Local energies for atoms coupled to cavities on a square pyramid

The bonds ⟨ij⟩ are 1–2, 1–4, 1–5, 2–3, 2–5, 3–4, 3–5, 4–5. N bosonic excitations hop by −Σ t(bᵢ†bⱼ + bⱼ†bᵢ). On sites 1, 2, 3 and 4 a two-level atom holds at most one, at energy δ, and elsewhere a cavity holds any number, at energy 0. Enclose the lowest eigenvalue E₀ for
  (a) N = 3; t = 2; δ = 1
  (b) N = 3; t = 2 on 1–2, 1–4, 2–3, 3–4 and 1 elsewhere; δ = −6
  (c) N = 3; t = 3; δ = −4

Bounds are rounded outwards (lower ones down, upper ones up). Percentages come from the rounded numbers as printed.

(a) Use the symmetric wavefunction ψ of the N positions, labelled by the sites' occupations. A hop from a site with n bosons then carries a factor n. No off-diagonal element is positive, so by Perron–Frobenius some ground state is nonnegative and has every symmetry. Up to the site permutations (1 2 3 4) and (1 3), the amplitudes (with their weights) are ψ₁ on 11100 (24), ψ₂ on 11001 (24), ψ₃ on 10101 (12), ψ₄ on 10002 (12), ψ₅ on 00003 (1). The weight w counts the configurations that share an amplitude, times N!/Π nᵢ!. H is symmetric for the squared norm Σ wψ², and ⟨H⟩ = Σ wψ(Hψ)/Σ wψ². On the amplitudes, H acts as
  (Hψ)₁ = −ψ₁ − 4ψ₂ − 2ψ₃
  (Hψ)₂ = −4ψ₁ + 2ψ₂ − 4ψ₃ − 4ψ₄
  (Hψ)₃ = −4ψ₁ − 8ψ₂ + 2ψ₃ − 4ψ₄
  (Hψ)₄ = −8ψ₂ − 4ψ₃ − 3ψ₄ − 2ψ₅
  (Hψ)₅ = −24ψ₄
The row sums are −7, −10, −14, −17, −24, so E₀ ≥ −24 (Gershgorin).

For any positive ψ, the lowest level is a weighted average of the entry-by-entry ratios Hψ/ψ, as the overlap of ψ with that nonnegative ground state shows. So the least ratio is a lower bound (Barta), while ⟨H⟩ is an upper bound. ψ = (1, 2, 2, 3, 5) gives Hψ = (−13, −20, −28, −43, −72), with ratios of about −13, −10, −14, −14.33, −14.4. The least gives E₀ ≥ −72/5 = −14.4, and ⟨H⟩ = (−312 − 960 − 672 − 1548 − 360)/(24 + 96 + 48 + 108 + 25) = −3852/301 ≤ −12.7973.

ψ = (3, 5, 6, 10, 18) gives Hψ = (−35, −66, −80, −130, −240), with ratios of about −11.67, −13.2, −13.33, −13, −13.33. The least gives E₀ ≥ −40/3 ≥ −13.3334, and ⟨H⟩ = (−2520 − 7920 − 5760 − 15600 − 4320)/(216 + 600 + 432 + 1200 + 324) = −430/33 ≤ −13.0303.

ψ = (13, 24, 29, 48, 88) gives Hψ = (−167, −312, −378, −628, −1152), with ratios of about −12.85, −13, −13.03, −13.08, −13.09. The least gives E₀ ≥ −144/11 ≥ −13.0910, and ⟨H⟩ = (−52104 − 179712 − 131544 − 361728 − 101376)/(4056 + 13824 + 10092 + 27648 + 7744) ≤ −13.0431.

Hence −13.0910 ≤ E₀ ≤ −13.0431, a gap of 0.37% of the trial energy's depth below the best unsymmetrized configuration (at 0). Numerically (uncertified) E₀ ≈ −13.0435, so the lower bound has over 99% of the slack.

(b) Now
  (Hψ)₁ = −22ψ₁ − 2ψ₂ − ψ₃
  (Hψ)₂ = −2ψ₁ − 12ψ₂ − 4ψ₃ − 2ψ₄
  (Hψ)₃ = −2ψ₁ − 8ψ₂ − 12ψ₃ − 2ψ₄
  (Hψ)₄ = −4ψ₂ − 2ψ₃ − 10ψ₄ − ψ₅
  (Hψ)₅ = −12ψ₄
The row sums are −25, −20, −24, −17, −12, so E₀ ≥ −25.

ψ = (6, 3, 4, 2, 2) gives Hψ = (−142, −68, −88, −42, −24), with ratios of about −23.67, −22.67, −22, −21, −12. The least gives E₀ ≥ −71/3 ≥ −23.6667, and ⟨H⟩ = (−20448 − 4896 − 4224 − 1008 − 48)/(864 + 216 + 192 + 48 + 4) = −7656/331 ≤ −23.1299.

ψ = (17, 7, 9, 4, 3) gives Hψ = (−397, −162, −206, −89, −48), with ratios of about −23.35, −23.14, −22.89, −22.25, −16. The least gives E₀ ≥ −397/17 ≥ −23.3530, and ⟨H⟩ = (−161976 − 27216 − 22248 − 4272 − 144)/(6936 + 1176 + 972 + 192 + 9) ≤ −23.2478.

ψ = (49, 19, 24, 10, 6) gives Hψ = (−1140, −442, −558, −230, −120), with ratios of about −23.27, −23.26, −23.25, −23, −20. The least gives E₀ ≥ −1140/49 ≥ −23.2654, and ⟨H⟩ = (−1340640 − 201552 − 160704 − 27600 − 720)/(57624 + 8664 + 6912 + 1200 + 36) ≤ −23.2577.

Hence −23.2654 ≤ E₀ ≤ −23.2577, a gap of 0.15% of the trial energy's depth below the best unsymmetrized configuration (at −18). Numerically E₀ ≈ −23.25818, so the lower bound has 94% of the slack.

(c) Now
  (Hψ)₁ = −18ψ₁ − 6ψ₂ − 3ψ₃
  (Hψ)₂ = −6ψ₁ − 8ψ₂ − 6ψ₃ − 6ψ₄
  (Hψ)₃ = −6ψ₁ − 12ψ₂ − 8ψ₃ − 6ψ₄
  (Hψ)₄ = −12ψ₂ − 6ψ₃ − 10ψ₄ − 3ψ₅
  (Hψ)₅ = −36ψ₄
The row sums are −27, −26, −32, −31, −36, so E₀ ≥ −36.

ψ = (3, 3, 4, 4, 5) gives Hψ = (−84, −90, −110, −115, −144), with ratios −28, −30, −27.5, −28.75, −28.8. The least gives E₀ ≥ −30, and ⟨H⟩ = (−6048 − 6480 − 5280 − 5520 − 720)/(216 + 216 + 192 + 192 + 25) ≤ −28.5945.

ψ = (8, 9, 11, 12, 15) gives Hψ = (−231, −258, −316, −339, −432), with ratios of about −28.875, −28.67, −28.73, −28.25, −28.8. The least gives E₀ ≥ −231/8 = −28.875, and ⟨H⟩ = (−44352 − 55728 − 41712 − 48816 − 6480)/(1536 + 1944 + 1452 + 1728 + 225) ≤ −28.6257.

ψ = (49, 54, 66, 70, 88) gives Hψ = (−1404, −1542, −1890, −2008, −2520), with ratios of about −28.65, −28.56, −28.64, −28.69, −28.64. The least gives E₀ ≥ −1004/35 ≥ −28.6858, and ⟨H⟩ = (−1651104 − 1998432 − 1496880 − 1686720 − 221760)/(57624 + 69984 + 52272 + 58800 + 7744) ≤ −28.6290.

Hence −28.6858 ≤ E₀ ≤ −28.6290, a gap of 0.34% of the trial energy's depth below the best unsymmetrized configuration (at −12). Numerically E₀ ≈ −28.6292, so the lower bound has over 99% of the slack.